The mixture A₂₀B₃ in a three-dimensional trap, with Gaussian forces

20 bosons A of mass 1 and three bosons B of mass 6 move in ℝ³, each with p²/2m + ½mx² (ħ = ω = 1). A pair at distance r has V = 0.1 exp(−r²) for AA, V = −0.2 exp(−r²) for AB and V = 0.1 exp(−r²) for BB. E is the ground-state energy.

Bounds, including those on the pairs' levels, are rounded outwards (lower ones down, upper ones up). The gap and percentages come from the printed numbers.

The total mass is 20 + 18 = 38. Post's identity makes H − 3/2 a sum of pair terms ½wp² + ½kr² + V, with k = mm′/38 and w = (m + m′)²/(38mm′). Bazley's projection certifies their levels.
pair | number | k | w | √(wk) | first order | level ≥
AA | 190 | 1/38 | 2/19 | 0.05263 | 0.0789 + 0.0192 | 0.0951
AB | 60 | 3/19 | 49/228 | 0.1842 | 0.2763 − 0.0627 | 0.2078
BB | 3 | 18/19 | 2/19 | 0.3158 | 0.4737 + 0.0650 | 0.5379
So E ≥ 1.5 + 190 × 0.0951 + 60 × 0.2078 + 3 × 0.5379 = 33.6507.

The internal kinetic energy of A₂₀ and B₃ can be reshared, since any normalized mix of pᵢ − P/N, pⱼ − P′/N′ and two species' relative momentum is conjugate to r, with P and P′ their total momenta. A share s from N bosons of total mass M gives like pairs w = 4s/M, and n unlike pairs √w = Σ√(s(N − 1)²/Mn) + √((M + M′)²/38MM′n). A gives 0.33 (was 10/19) to AA and 0.67 (was 9/19) to AB; B gives 0.63 (was 10/19) to AB and 0.37 (was 9/19) to BB (0.37 s to optimize).
pair | w, rounded down | √(wk) | first order | level ≥
AA | 0.33 × 1/5 ≥ 0.066000 | 0.04168 | 0.0625 + 0.0241 | 0.0818
AB | [√(0.67 × 361/1200) + √(0.63 × 1/270) + √(19/10800)]² ≥ 0.29073 | 0.21425 | 0.3214 − 0.0553 | 0.2614
BB | 0.37 × 2/9 ≥ 0.082222 | 0.279096 | 0.4186 + 0.0679 | 0.4858
Now E ≥ 1.5 + 190 × 0.0818 + 60 × 0.2614 + 3 × 0.4858 = 34.1834.

From above take exp(−½Σar²), with a = 0.021 for AA, 0.18 for AB and 0.91 for BB. A pair has ⟨r²⟩ = (3/2)R and ⟨exp(−r²)⟩ = (1 + R)^(−3/2), where R is its resistance in a network of conductances a. Modes within A have stiffness 20 × 0.021 + 3 × 0.18 = 0.96 and within B have stiffness 20 × 0.18 + 3 × 0.91 = 6.33. Energies are rounded up.
pair | R | (3/4)a(1/m + 1/m′) | (3/4)kR | ⟨V⟩ | all such pairs
AA | 2/0.96 ≈ 2.083 | 0.03150 | 0.04112 | 0.01848 | 17.30900
AB | (19/20)/0.96 + (2/3)/6.33 + 1/10.80 ≈ 1.1875 | 0.15750 | 0.14063 | −0.06181 | 14.17920
BB | 2/6.33 ≈ 0.31596 | 0.22750 | 0.22450 | 0.06625 | 1.55475
With the centre of mass, E ≤ 34.5430.

So 34.1834 ≤ E ≤ 34.5430. The gap 0.3596 is 4.8% of the trial state's Σ|⟨V⟩| = 7.42, and resharing closed 60% of Post's. Gaussians of the unrounded widths overshoot the reshared levels by totals of 0.2964 for AA, 0.0624 for AB and 0.0004 for BB, leaving 0.0004 for the trial state's extra kinetic energy and rounding. Whether E is above the free 34.5 stays open.

Changing only AB gives:
V for AB | A's share to AB | Post | reshared | upper
0.2 exp(−r²) | 0.48 | 41.186 | 41.188 | 41.481
−0.1 exp(−r²) | 0.63 | 35.792 | 36.081 | 36.371
−0.4 exp(−r²) | 0.75 | 28.862 | 30.158 | 30.671